20 spin-polarized electrons on Haldane's sphere at 2l = 37 with V₃ repulsion

N = 20 spin-polarized electrons share the 38 orbitals of one Landau level on a sphere, a finite shell with l = 37/2. That is the value 2l = 2 N − 3 of the Moore–Read ν = 1/2 state. With n_m the number of pairs of angular momentum 2l − m (m odd), and Haldane's pseudopotentials V_m as coefficients,
H = n₃.
Bound the ground-state energy E.

Bounds are rounded outwards (lower ones down, upper ones up), and the certificate's constant down. Gaps come from the printed numbers.

The 19 numbers n_m ≥ 0 sum to 190. Spread evenly over the pair states they give 18.65, the mean energy of all 3.4×10¹⁰ states. The occupations 00011111111110000000000001111111111000 of the L_z orbitals give E ≤ 13.11. An unrestricted determinant (0.4 s) gives E ≤ 12.83. Gaps to the best upper bound are given as shares of the 5.82 gained below that mean.

Minimizing ⟨H⟩ over mean n_m, under conditions that every state obeys, bounds E from below. The rank-k density multipole has the square G_k = 20 + 2 Σ R_k(m) n_m ≥ 0, where the 6j symbol in R_k(m) = 38(−1)^m{37/2 37/2 37−m; 37/2 37/2 k} makes it a polynomial in x = (37 − m)(38 − m)/721.5 − 1: R₁ = x, R₂ = (1443 x² + 2 x − 481)/960. The 18 holes form h_m = n_m − (1/19) w_m ≥ 0 pairs in a channel of w_m states, so n₁ ≥ 73/19, n₃ ≥ 69/19, n₅ ≥ 65/19 and so on.
The G_k with k ≤ 37 leave the bound at the trivial 0.
Each row gives the bound, and the multipole that its minimum violates most, both from unrounded n_m.
conditions | E ≥ | gap | worst multipole | time
G_k, k ≤ 37 | 0.00 | 220% | all ≥ 0 | 70 ms
all G_k, holes | 3.63 | 158% | all ≥ 0 | 0.1 s

A rounded certificate for the full linear program subtracts
h₃
from H, leaving the constant 3.63157 and pair energies ≥ 0.00000. So E ≥ 0 + 3.63157 ≥ 3.63. The best trial state's excess of 9.20 over that sits, by unrounded values, in h₃ (100%).

For cubic O, O†O + OO† has no three-body part, so it constrains the n_m too. Its positivity for O = a†a†a† (T1: 51 blocks up to 6×6, 0.2 s) gives 6.30 (gap 112%). Adding O = a†a†a (T2: 55 blocks up to 19×19, 0.4 s) gives 8.96 (gap 66%). In all, 8.96 ≤ E ≤ 12.83, with the lower bound from the run with T2, whose own certificate isn't printed.

The mean n_m for m ≤ 19 at each optimum, and the structure factor from all the unrounded n_m (uncertified):
m | x | spread evenly | linear program | + T1, T2 | best trial
1 | 0.85 | 19.73 | 21.16 | 17.74 | 19.16
3 | 0.65 | 18.65 | 3.63 | 8.97 | 12.83
5 | 0.46 | 17.57 | 21.56 | 25.75 | 17.00
7 | 0.29 | 16.49 | 19.76 | 14.31 | 16.57
9 | 0.13 | 15.41 | 15.38 | 21.59 | 18.90
11 | −0.03 | 14.32 | 26.92 | 15.94 | 17.63
13 | −0.17 | 13.24 | 12.44 | 9.73 | 14.77
15 | −0.30 | 12.16 | 7.61 | 12.35 | 13.26
17 | −0.42 | 11.08 | 15.00 | 11.71 | 11.07
19 | −0.53 | 10.00 | 7.81 | 7.85 | 8.16
G_k/20 for k = 1, …, 12, linear program: 0, 0, 0, 2.13, 0.63, 0.45, 0, 0.10, 0, 0.12, 0.49, 1.49.
+ T1, T2: 0.01, 0.06, 0.19, 0.82, 1.23, 0.55, 0.40, 0.29, 0.24, 0.31, 0.46, 0.79.
Best trial: 0.06, 0.19, 0.24, 1.50, 0.35, 0.42, 0.37, 0.38, 0.41, 0.46, 0.52, 0.60.

Adding ⟨H⟩ ≤ 12.83 and extremizing each quantity proves that every ground state has 14.25 ≤ ⟨n₁⟩ ≤ 22.47, 1.54 ≤ ⟨G₄⟩ ≤ 42.55 and G₁ ≤ 21.7. As L(L + 1) = 360.75 G₁, its angular momentum is L ≤ 87, out of a possible 180.